Bounds on ground-state correlations in the Kondo lattice model on the stub chain at n = 1

Spin-½ electrons move on an infinite one-dimensional lattice with sites A, B and C in each cell. Each site i also has a localized spin ½, labelled i′. Each cell's bonds, with the far end's cell offset in brackets, are of two types:
  α (backbone): A–B, B–A(1), with t = 1
  β (stubs): A–C, with t = 1.5
Coordination numbers are 3 for A, 2 for B, and 1 for C.

  H = −Σ_bonds t T_ij + Σ_sites J_K S_i·S_i′,

with T_ij = Σ_σ (c†_iσ c_jσ + h.c.), q_i = n_i − 1 and S_i the spin at i. Here J_K = −4. There is n = 1 electron per site, and e is the ground-state energy per site. What can be proved about ⟨S(A0)·S(A0′)⟩ and ⟨T(A0,B0)⟩ and about other local means, in any ground state averaged over the translations and point symmetries of H? Sites are named by position, so B1 is site B of cell 1.

Bounds and proved ranges are rounded outwards (lower ends down, upper ends up). Percentages and ratios come from the printed numbers.

Averaging also over spin rotations and the particle–hole symmetry changes none of the means bounded here. The state's expectation values (moments) have the given density, and obey four more kinds of constraint. Minimizing and maximizing a mean over all symmetric moments that do so is a semidefinite program, whose dual certifies the range.

Positivity: ⟨O†O⟩ ≥ 0 for every O on one bond, and for all linear combinations of the following. Operators are taken from windows: those of radius 0 to 2, counted in bonds, around the sites A0 B0 hold 2, 5 and 8 sites. The largest supplies c_i; {b_i, S_i′ c_i}. That of radius 1 supplies S_i; {n_i, n_i², S_i S_i′}; c_i c_i; c†_i c_j; c_i c_j; q_i c_j; S_i c_j; c†_i c_j c_j; S_i S_j. Here a pair i, j is a bond; b_iσ = (2n_i,−σ − 1)c_iσ. Adjoints and all spin components are included, and an index may be primed. These involve 788 moments and give e ≥ −1.9133.

Energy: a ground state lies below every trial state. Uncorrelated sites, filled at random so as to minimize just the on-site terms, have energy −1. A Fermi sea among frozen local spins (a net spin of 0.33 per site) gives e ≤ −1.8464. Matrix-product states of bond dimension 16, 40 and 100 give e ≤ −1.8893, −1.8907 and −1.8908, the last with Sᶻ = 1 per cell. So the moments' energy is held below −1.8908.

Stationarity: ⟨[H, O]⟩ = 0 for every number-conserving O. A search among O of low degree gave 31 independent equations with no new moments, raising the bound to −1.9121.

Stability: the state is a ground state of H − μN for some chemical potential μ, so ⟨O†[H − μN, O]⟩ ≥ 0. This is imposed for linear combinations of one-site operators from the window of radius 1. Particle–hole symmetry allows μ = 0, so they may add or remove particles. For Hermitian O it is the sum rule ⟨[O, [H, O]]⟩ ≥ 0:
  O = q(A0) gives 2⟨T(A0,B0)⟩ + 1.5⟨T(A0,C0)⟩ ≥ 0;
  O = Sᶻ(A0) gives (8/3)⟨S(A0)·S(A0′)⟩ + 0.5⟨T(A0,B0)⟩ + 0.375⟨T(A0,C0)⟩ ≥ 0.

The table has the proved ranges as constraints are added, and then as some are weakened again.
constraints | ⟨S(A0)·S(A0′)⟩ | ⟨T(A0,B0)⟩ | seconds
single bonds and energy | −0.3084 to 0.2355 | 0.416 to 2.000 | 0.1
positivity and energy | 0.0978 to 0.1670 | 0.625 to 0.999 | 2
+ stationarity | 0.1142 to 0.1404 | 0.699 to 0.933 | 2
+ stability | 0.1149 to 0.1404 | 0.699 to 0.933 | 3
all four, with the mean-field ceiling −1.8464 | 0.0988 to 0.1476 | 0.575 to 1.013 | 3
no energy ceiling | 0.0832 to 0.1624 | 0.337 to 1.162 | 3
no energy ceiling and no stability | −0.6767 to 0.2500 | −1.254 to 1.285 | 2
For ⟨S(A0)·S(A0′)⟩, stationarity narrows the range by 62%, and stability then narrows it by 2.7%. With no ceiling it is 3.1 times as wide, and there stability cuts 91% of the range. For ⟨T(A0,B0)⟩, stationarity narrows the range by 37%. With no ceiling it is 3.5 times as wide, and there stability cuts 68% of the range.

With all constraints, the proved ranges are these, beside uncertified values.
mean | bonds apart | proved range | best trial state | mean field
⟨q(C0)²⟩ | 0 | 0.222 to 0.340 | 0.275 | 0.266
⟨q(A0)²⟩ | 0 | 0.373 to 0.435 | 0.392 | 0.399
⟨q(B0)²⟩ | 0 | 0.161 to 0.312 | 0.203 | 0.207
⟨T(A0,B0)⟩ | 1 | 0.699 to 0.933 | 0.784 | 0.809
⟨T(A0,C0)⟩ | 1 | 1.201 to 1.489 | 1.395 | 1.348
⟨S(A0)·S(A0′)⟩ | 0 | 0.1149 to 0.1404 | 0.1326 | 0.1123
⟨S(B0)·S(B0′)⟩ | 0 | 0.171 to 0.206 | 0.195 | 0.191
⟨S(C0)·S(C0′)⟩ | 0 | 0.160 to 0.191 | 0.175 | 0.171
⟨S(A0′)·S(C0′)⟩ | 1 | −0.622 to −0.057 | −0.457 | −0.250
⟨S(A0)·S(C0)⟩ | 1 | −0.314 to −0.197 | −0.277 | −0.247
⟨S(A0′)·S(B0′)⟩ | 1 | −0.447 to 0.086 | −0.276 | −0.250
⟨S(A0)·S(B0)⟩ | 1 | −0.210 to −0.053 | −0.137 | −0.147
⟨q(A0) q(B0)⟩ | 1 | −0.141 to −0.029 | −0.076 | −0.082
⟨q(A0) q(C0)⟩ | 1 | −0.263 to −0.168 | −0.229 | −0.227
⟨q(B0) q(B1)⟩ | 2 | −0.156 to 0.147 | −0.006 | −0.005
⟨q(B0) q(C0)⟩ | 2 | −0.089 to 0.059 | −0.017 | −0.015

The sign of the spin correlation is antiferromagnetic for ⟨S(A0′)·S(C0′)⟩, ⟨S(A0)·S(C0)⟩ and ⟨S(A0)·S(B0)⟩, and ferromagnetic for ⟨S(A0)·S(A0′)⟩, ⟨S(B0)·S(B0′)⟩ and ⟨S(C0)·S(C0′)⟩, and left open for ⟨S(A0′)·S(B0′)⟩. The ranges prove, for instance, ⟨q(A0)²⟩ > ⟨q(C0)²⟩, ⟨q(A0)²⟩ > ⟨q(B0)²⟩, ⟨T(A0,C0)⟩ > ⟨T(A0,B0)⟩ and ⟨S(B0)·S(B0′)⟩ > ⟨S(A0)·S(A0′)⟩. They exclude the mean-field value of ⟨S(A0)·S(A0′)⟩. The energy itself is known to 2.4% of the 0.8908 gained over the uncorrelated sites: −1.9121 ≤ e ≤ −1.8908.